Moment hierarchy for the spin-1/2 XXZ model in a field on a modulated simple cubic lattice, J = (1, 0.6, 0.5, 0.4), Δ = −0.25, h = 1.5

Spins 1/2 with Pauli matrices X, Y, Z sit on an infinite simple cubic lattice with a periodic pattern of couplings. Its 3D cell has eight sites (A1, A2, B1 to B4, C1, C2), and B2(−1,0,−1) is B2 shifted by (−1,0,−1) cells. Each cell's 24 bonds form four symmetry classes:
class 1, J₁ = 1: A1–B1, A1–B2(−1,0,−1), A2–B3(1,−1,1), A2–B4 (making three-site paths)
class 2, J₂ = 0.6: A1–B3, A1–B3(0,−1,0), A1–B4, A1–B4(0,0,−1), A2–B1, A2–B1(0,0,1), A2–B2, A2–B2(0,−1,0) (making sheets)
class 3, J₃ = 0.5: B1–C1, B1–C1(0,−1,0), B2–C1, B2–C1(0,0,1), B3–C2, B3–C2(0,0,−1), B4–C2, B4–C2(0,−1,0) (making sheets)
class 4, J₄ = 0.4: B1–C2(1,−1,0), B2–C2, B3–C1, B4–C1(−1,0,0) (making three-site paths)
H = Σ J (XᵢXⱼ + YᵢYⱼ + Δ ZᵢZⱼ) − h Σ Zᵢ counts each bond once, with Δ = −0.25 and h = 1.5. Bound the ground-state energy per site, e.

Bounds and proved ranges are rounded outwards (lower ends down, upper ends up), and the levels in the term-by-term sum down; a tiny safety margin can shift even round values. Gaps and percentages come from the printed numbers.

Let t₁, t₂, t₃, t₄ be the means of ⟨XX + YY⟩ over each class, z₁, z₂, z₃, z₄ those of ⟨ZZ⟩ over each class and m(A), m(B), m(C) those of ⟨Z⟩ over each letter's sites. Then e = 0.5 t₁ + 0.6 t₂ + 0.5 t₃ + 0.2 t₄ − 0.125 z₁ − 0.15 z₂ − 0.125 z₃ − 0.05 z₄ − 0.375 m(A) − 0.75 m(B) − 0.375 m(C). Averaged over spin rotations about z, a bond has ⟨XX⟩ = ⟨YY⟩ = t/2. Let each bond take the field (15/44)|J| from an A site, (5/12)|J| from a B site and (15/28)|J| from a C site. One bond splits into blocks with ZZ = −1 and 1, with levels 0.25 ± √(2² + (5/66)²), −133/132, 67/132 in class 1; 0.15 ± √(1.2² + (1/22)²), −133/220, 67/220 in class 2; 0.125 ± √(1² + (5/84)²), −101/168, 59/168 in class 3; 0.1 ± √(0.8² + (1/21)²), −101/210, 59/210 in class 4. Term by term, e ≥ −(1/2) × 1.7515 − 1.0509 − 0.8768 − (1/2) × 0.7015 = −3.1542.

Any state bounds e from above. These repeat a unit along the given cell vectors, perhaps with commuting or disjoint gates on top, so that interval arithmetic can evaluate them on the infinite lattice.
optimized unit | repeated by | e ≤
eight unentangled spins | (1,0,0) (0,1,0) (0,0,1) | −2.2221
eight spins with 24 commuting gates exp(−iθSᶻSᶻ), one a bond, in local axes | (1,0,0) (0,1,0) (0,0,1) | −2.2492
one 16-site cluster | (2,−1,1) (0,1,0) (0,0,1) | −2.2419
one 16-site cluster joined by four 4-site gates | (2,−1,1) (0,1,0) (0,0,1) | −2.2494

The matrix ⟨P†Q⟩ over any list of operators is positive semidefinite in every state. A ground state averaged over symmetries keeps its energy, so entries can be equated under translations and 16 point operations, and many vanish or coincide by spin symmetries and time reversal. Optimizing over the remaining entries, or moments, is a semidefinite program, whose dual certificate is verified in interval arithmetic. Lists are centred on A1, B1 and C1, with 1 included, and reach is the sum of an operator's sites' distances from the centre, in bonds. For example, with A1, B1, B3, B2(−1,0,−1) as sites 0 to 3, the matrix's real part includes
P \ Q | X₀ | X₁ | X₂ | iZ₀Y₂ | iZ₀Y₃
X₀ | 1 | (1/2)t₁ | (1/2)t₂ | (1/2)t₂ | (1/2)t₁
X₁ | (1/2)t₁ | 1 | ⟨X₁X₂⟩ | 0 | 0
X₂ | (1/2)t₂ | ⟨X₁X₂⟩ | 1 | −z₂ | 0
iZ₀Y₂ | (1/2)t₂ | 0 | −z₂ | 1 | ⟨Y₂Y₃⟩
iZ₀Y₃ | (1/2)t₁ | 0 | 0 | ⟨Y₂Y₃⟩ | 1

rung | operators added (how many at each centre) | moments | e ≥ | relative gap to −2.2494 | seconds
1 | X, Y, Z to reach 1 (21+21+21); H's own bond strings to reach 1 (18+18+18) | 87 | −2.3961 | 6.5% | <0.1
2 | X, Y, Z to reach 3 (189+189+189) | 731 | −2.3957 | 6.5% | 2
3 | other Pauli strings on bonds to reach 1 (36+36+36) | 1077 | −2.3103 | 2.7% | 2
4 | H's own bond strings to reach 3 (108+108+108); other Pauli strings on bonds to reach 3 (216+216+216) | 3537 | −2.2887 | 1.7% | 19

Starting from rung 3's −2.3103, each group of operators is either dropped or extended by one shell, and the extensions' gains were used to choose rung 4:
operators | e ≥ if dropped | next reach (how many) | moments | e ≥ if extended
X, Y, Z | −2.3914 | 4 (387+387+387) | 2067 | −2.3036
H's own bond strings | −2.3108 | 3 (108+108+108) | 2229 | −2.2976
other Pauli strings on bonds | −2.3957 | 3 (216+216+216) | 2402 | −2.2923
Dropping other Pauli strings on bonds costs most, 0.0854 or 140% of that rung's gap. Of the extensions that were run, that of other Pauli strings on bonds gains most, 0.018 or 30% of that rung's gap.

Rung 4 raises the −3.1542 found by hand to −2.2887, with a separate certificate that isn't printed. So −2.2887 ≤ e ≤ −2.2494, which is 0.0273 to 0.0666 below the unentangled state's −2.2221. Diagonalizing 16 sites with periods (1,0,0) (1,−1,1) (0,1,1) gives an uncertified −2.3021, which the lower bound rules out for the infinite lattice. Minimizing and maximizing a mean under rung 3 and e ≤ −2.2494 bounds it too.
symmetry-averaged mean | rung 4, uncertified | best trial state | proved range
t₁ | −0.879 | −0.817 | −1.173 to −0.558
t₂ | −0.828 | −0.771 | −1.048 to −0.544
t₃ | −0.737 | −0.687 | not run
t₄ | −0.731 | −0.672 | not run
z₁ | 0.100 | 0.170 | not run
z₂ | 0.142 | 0.206 | not run
z₃ | 0.239 | 0.296 | not run
z₄ | 0.244 | 0.310 | not run
m(A) | 0.431 | 0.458 | not run
m(B) | 0.502 | 0.525 | not run
m(C) | 0.597 | 0.613 | 0.216 to 0.881
XX on A1–A2 (2 steps) | 0.407 | not run | 0.194 to 0.589
XX on A1–C1 (2 steps) | 0.368 | not run | 0.190 to 0.521
XX on A1–B2 (3 steps) | −0.394 | not run | −0.535 to −0.188
XX on A1–B1(0,1,0) (3 steps) | −0.391 | not run | not run
XX on A1–A1(1,0,0) (4 steps) | 0.414 | not run | not run

At other values of h, rung 3 and a state with commuting gates, its repeating unit and angles chosen afresh for each row, give these bounds, beside some of the rung's uncertified means:
h | e ≥ | e ≤ | relative gap | m(A) | m(B) | m(C) | XX on A1–A2
0 | −1.9193 | −1.8545 | 3.5% | 0.00 | 0.00 | 0.00 | 0.50
0.5 | −1.9638 | −1.8981 | 3.5% | 0.13 | 0.17 | 0.24 | 0.49
1 | −2.0952 | −2.0294 | 3.2% | 0.27 | 0.34 | 0.43 | 0.46
2 | −2.6079 | −2.5593 | 1.9% | 0.59 | 0.67 | 0.76 | 0.33
2.5 | −2.9802 | −2.9624 | 0.60% | 0.77 | 0.83 | 0.88 | 0.21
3.5 | −3.9501 | −3.9499 | 0.0051% | 1.00 | 1.00 | 1.00 | 0.00